The ²M terms of h¹⁹ with Coulomb repulsion in a trap: a test of Hund's first rule by pair counting

19 electrons occupy the 22 states of one l = 5 shell, without spin–orbit coupling. With n_λ the number of pairs of orbital angular momentum λ,
H = 100 n₀ + 45 n₁ + 33 n₂ + 9 n₃ + 3 n₄ − 12 n₅ − 12 n₆ − 21 n₇ − 12 n₈ − 16 n₉ + 29 n₁₀,
scaled and rounded from Coulomb repulsion between nodeless oscillator orbitals, less its monopole part. Bound E, the lowest of the two ²M terms, and compare it with the term that Hund's rules pick.

Bounds are rounded outwards (lower ones down, upper ones up), and the distance to Hund's term up. Gaps and percentages come from the printed numbers.

Hund's term ⁴Q occurs once and contains the determinant with m = 5, …, −5 up and m = 5, 4, 3, 2, 1, 0, −1, −2 down. That has n₀ = 8/11, n₁ = 72/11, n₂ = 40/11, n₃ = 168/11, n₄ = 72/11, n₅ = 24, n₆ = 104/11, n₇ ≈ 33.43, n₈ = 136/11, n₉ ≈ 43.75 and n₁₀ = 168/11, so, from the unrounded numbers, E(⁴Q) ≈ −864.62.

Minimizing ⟨H⟩ over mean n_λ ≥ 0, under conditions that every state obeys, bounds E from below. Of the 171 pairs, spin 1/2 makes Y = n₁ + n₃ + n₅ + n₇ + n₉ = S(S + 1)/2 + 3·19·17/8 = 243/2 triplets. L = 9 fixes X = 2 n₁ + 6 n₂ + 12 n₃ + 20 n₄ + 30 n₅ + 42 n₆ + 56 n₇ + 72 n₈ + 90 n₉ + 110 n₁₀ at 90 + 19·17·30 = 9780. So E ≥ −3145.5, at n₆ = 98/5, n₇ = 243/2 and n₈ = 299/10. The squares of the charge and spin multipoles of rank k ≤ 10 can't be negative: G_k = 19 + 2 Σ R_k n_λ ≥ 0 and G′_k = 57 + 2 (Σ_(λ odd) − 3 Σ_(λ even)) R_k n_λ ≥ 0, with the 6j symbol R_k = 11(−1)^λ{5 5 λ; 5 5 k}. The three holes form pairs too. In a channel of w = 2λ + 1 (singlet) or 3(2λ + 1) (triplet) states, reordering the operators counts h_λ = n_λ + w(1 − 2·19/22) ≥ 0 of them, so n₀ ≥ 8/11, n₁ ≥ 72/11, n₂ ≥ 40/11, n₃ ≥ 168/11, n₄ ≥ 72/11, n₅ ≥ 24, n₆ ≥ 104/11, n₇ ≥ 360/11, n₈ ≥ 136/11, n₉ ≥ 456/11 and n₁₀ ≥ 168/11. With v particles unpaired (the seniority), the quasi-spin Casimir gives n₀ = (19 − v)(5 − v)/44. Only v = 3 occurs here, so n₀ = 8/11.

Each step imposes the violated condition that raises the bound most. Only the closest runners-up are named, and bounds come from the unrounded minima.
1. G₂ = 19 + (390 n₀ + 351 n₁ + 277 n₂ + 176 n₃ + 60 n₄ − 55 n₅ − 149 n₆ − 198 n₇ − 174 n₈ − 45 n₉ + 225 n₁₀)/195 is −146 there. Imposing G₂ ≥ 0 gives E ≥ −1706.6, at n₄ ≈ 45.50, n₅ ≈ 37.22, n₆ ≈ 4.00 and n₉ ≈ 84.28. In its place, n₁₀ ≥ 168/11 would give −2470.4, n₃ ≥ 168/11 would give −2675.0 and n₁ ≥ 72/11 would give −2713.5.
2. G₄ = 19 + (234 n₀ + 156 n₁ + 36 n₂ − 69 n₃ − 107 n₄ − 60 n₅ + 36 n₆ + 96 n₇ + 36 n₈ − 108 n₉ + 36 n₁₀)/117 is −118 there. Imposing G₄ ≥ 0 gives E ≥ −1077.4, at n₂ = 133/4, n₃ ≈ 7.24, n₆ = 65/4, n₇ ≈ 43.31 and n₉ ≈ 70.95. In its place, G′₉ (which was −94) would give −1347.9, n₁₀ ≥ 168/11 would give −1363.7 and n₇ ≥ 360/11 would give −1514.1.
3. G₆ = 19 + (13260 n₀ + 3978 n₁ − 5066 n₂ − 5032 n₃ + 2040 n₄ + 5015 n₅ − 1271 n₆ − 4878 n₇ + 4614 n₈ − 1665 n₉ + 225 n₁₀)/6630 is −64.7 there. Imposing G₆ ≥ 0 gives E ≥ −946.4, at n₃ ≈ 20.03, n₅ ≈ 40.11, n₆ ≈ 22.98, n₇ ≈ 31.42, n₉ ≈ 29.93 and n₁₀ ≈ 26.52. In its place, n₅ ≥ 24 would give −1003.2.
4. Imposing n₀ ≥ 8/11 gives E ≥ −919.7, at n₀ = 8/11, n₃ ≈ 19.94, n₅ ≈ 38.59, n₆ ≈ 23.42, n₇ ≈ 31.09, n₉ ≈ 31.88 and n₁₀ ≈ 25.36. In its place, n₈ ≥ 136/11 would give −938.0.
5. Imposing n₈ ≥ 136/11 gives E ≥ −911.2, at n₀ = 8/11, n₃ ≈ 26.78, n₅ ≈ 32.00, n₆ ≈ 14.35, n₇ ≈ 31.34, n₈ = 136/11, n₉ ≈ 31.38 and n₁₀ ≈ 22.06. In its place, G′₈ (which was −26) would give −916.5.
6. G₉ = 19 − (16796 n₀ − 8398 n₁ − 1938 n₂ + 7752 n₃ − 7752 n₄ + 4845 n₅ − 2109 n₆ + 646 n₇ − 134 n₈ + 17 n₉ − n₁₀)/8398 is −24.3 there. Imposing G₉ ≥ 0 gives E ≥ −909.6, at n₀ = 8/11, n₁ ≈ 9.00, n₃ ≈ 20.96, n₅ ≈ 19.91, n₆ ≈ 23.90, n₇ ≈ 23.65, n₈ = 136/11, n₉ ≈ 47.99 and n₁₀ ≈ 12.51. In its place, n₄ ≥ 72/11 would give −909.6.
7. Imposing n₅ ≥ 24 gives E ≥ −907.8, at n₀ = 8/11, n₁ ≈ 6.87, n₂ ≈ 6.08, n₃ ≈ 15.84, n₅ = 24, n₆ ≈ 18.23, n₇ ≈ 26.42, n₈ = 136/11, n₉ ≈ 48.37 and n₁₀ ≈ 12.10. In its place, G′₃ (which was −32) would give −908.1.
8. Imposing n₄ ≥ 72/11 gives E ≥ −907.5, at n₀ = 8/11, n₁ ≈ 5.02, n₂ ≈ 3.41, n₃ ≈ 17.23, n₄ = 72/11, n₅ = 24, n₆ ≈ 11.09, n₇ ≈ 33.13, n₈ = 136/11, n₉ ≈ 42.12 and n₁₀ ≈ 15.36. In its place, n₁₀ ≥ 168/11 would give −907.5.
9. Imposing n₁ ≥ 72/11 gives E ≥ −903.7, at n₀ = 8/11, n₁ = 72/11, n₂ ≈ 13.49, n₃ ≈ 5.48, n₄ = 72/11, n₅ = 24, n₆ ≈ 7.05, n₇ ≈ 33.41, n₈ = 136/11, n₉ ≈ 52.06 and n₁₀ ≈ 9.33. In its place, n₂ ≥ 40/11 would give −907.4.
10. Imposing n₁₀ ≥ 168/11 gives E ≥ −900.4, at n₀ = 8/11, n₁ = 72/11, n₂ ≈ 1.37, n₃ ≈ 17.23, n₄ = 72/11, n₅ = 24, n₆ ≈ 13.22, n₇ ≈ 31.16, n₈ = 136/11, n₉ ≈ 42.56 and n₁₀ = 168/11. In its place, G₅ (which was −8.2) would give −900.6.
11. Imposing n₂ ≥ 40/11 gives E ≥ −887.8, at n₀ = 8/11, n₁ = 72/11, n₂ = 40/11, n₃ ≈ 12.916, n₄ = 72/11, n₅ ≈ 28.365, n₆ = 241/22, n₇ ≈ 30.959, n₈ = 136/11, n₉ ≈ 42.714 and n₁₀ = 168/11. In its place, G′₃ (which was −7.1) would give −895.9.
12. Imposing n₃ ≥ 168/11 gives E ≥ −863.7, at n₀ = 8/11, n₁ = 72/11, n₂ = 40/11, n₃ = 168/11, n₄ = 72/11, n₅ = 24, n₆ ≈ 9.62, n₇ ≈ 34.43, n₈ ≈ 13.69, n₉ ≈ 41.25 and n₁₀ = 168/11. In its place, G₈ (which was −0.68) would give −885.0.
13. Imposing n₉ ≥ 456/11 gives E ≥ −862.6, at n₀ = 8/11, n₁ = 72/11, n₂ = 40/11, n₃ = 168/11, n₄ = 72/11, n₅ = 24, n₆ = 542/55, n₇ = 753/22, n₈ ≈ 13.46, n₉ = 456/11 and n₁₀ = 168/11.
Now all 31 hold. The linear program's multipliers give a certificate, in which no term after the first is negative in this sector. Using Σ n_λ = 171,
H = −18977/22 + 112 h₀ + 9 h₅ + 15 h₄ + 66 h₁ + 41 h₁₀ + 45 h₂ + 30 h₃ + 5 h₉ − 9 (Y − 243/2) ≥ −18977/22.

The best ²M vector in 12 determinants, with n_λ ≈ 0.73, 6.55, 3.64, 15.27, 7.24, 24.16, 9.81, 32.93, 12.81, 42.59, 15.28, gives E ≤ −844.7. Its excess of 17.9 over −862.6 comes from the certificate's terms (multiplier times value in the unrounded state), led by 15·0.698 for h₄ (58%), 5·1.14 for h₉ (32%) and 9·0.159 for h₅ (8%). The linear program (10 ms) leaves a gap of 90% of 20.0, that vector's distance to ⁴Q. For O cubic in the fermion operators, O†O + OO† ≥ 0 has no three-body part. These T1 and T2 conditions (0.2 s) raise the bound to −861.9 (gap 86%).
So 2.7 ≤ E − E(⁴Q) ≤ 20.0, with the lower bound from the run with T1 and T2, whose own certificate isn't printed. The ²M terms obey Hund's first rule, as is proved from step 12 on.

Lower and upper bounds on the lowest term of each of these types, measured from ⁴Q:
term | how many | linear program | + T1, T2 | at most
²H | 4 | 11.3 | 11.3 | 20.1
²I | 3 | 7.2 | 7.2 | 38.7
²K | 3 | 2.3 | 4.3 | 12.0
²L | 3 | 2.0 | 3.2 | 8.8
²M | 2 | 2.0 | 2.7 | 20.0
²N | 2 | 3.1 | 3.2 | 7.9
²O | 2 | 6.4 | 6.4 | 9.0
²Q | 1 | 12.7 | 15.0 | 49.2
²R | 1 | 40.7 | 40.7 | 40.9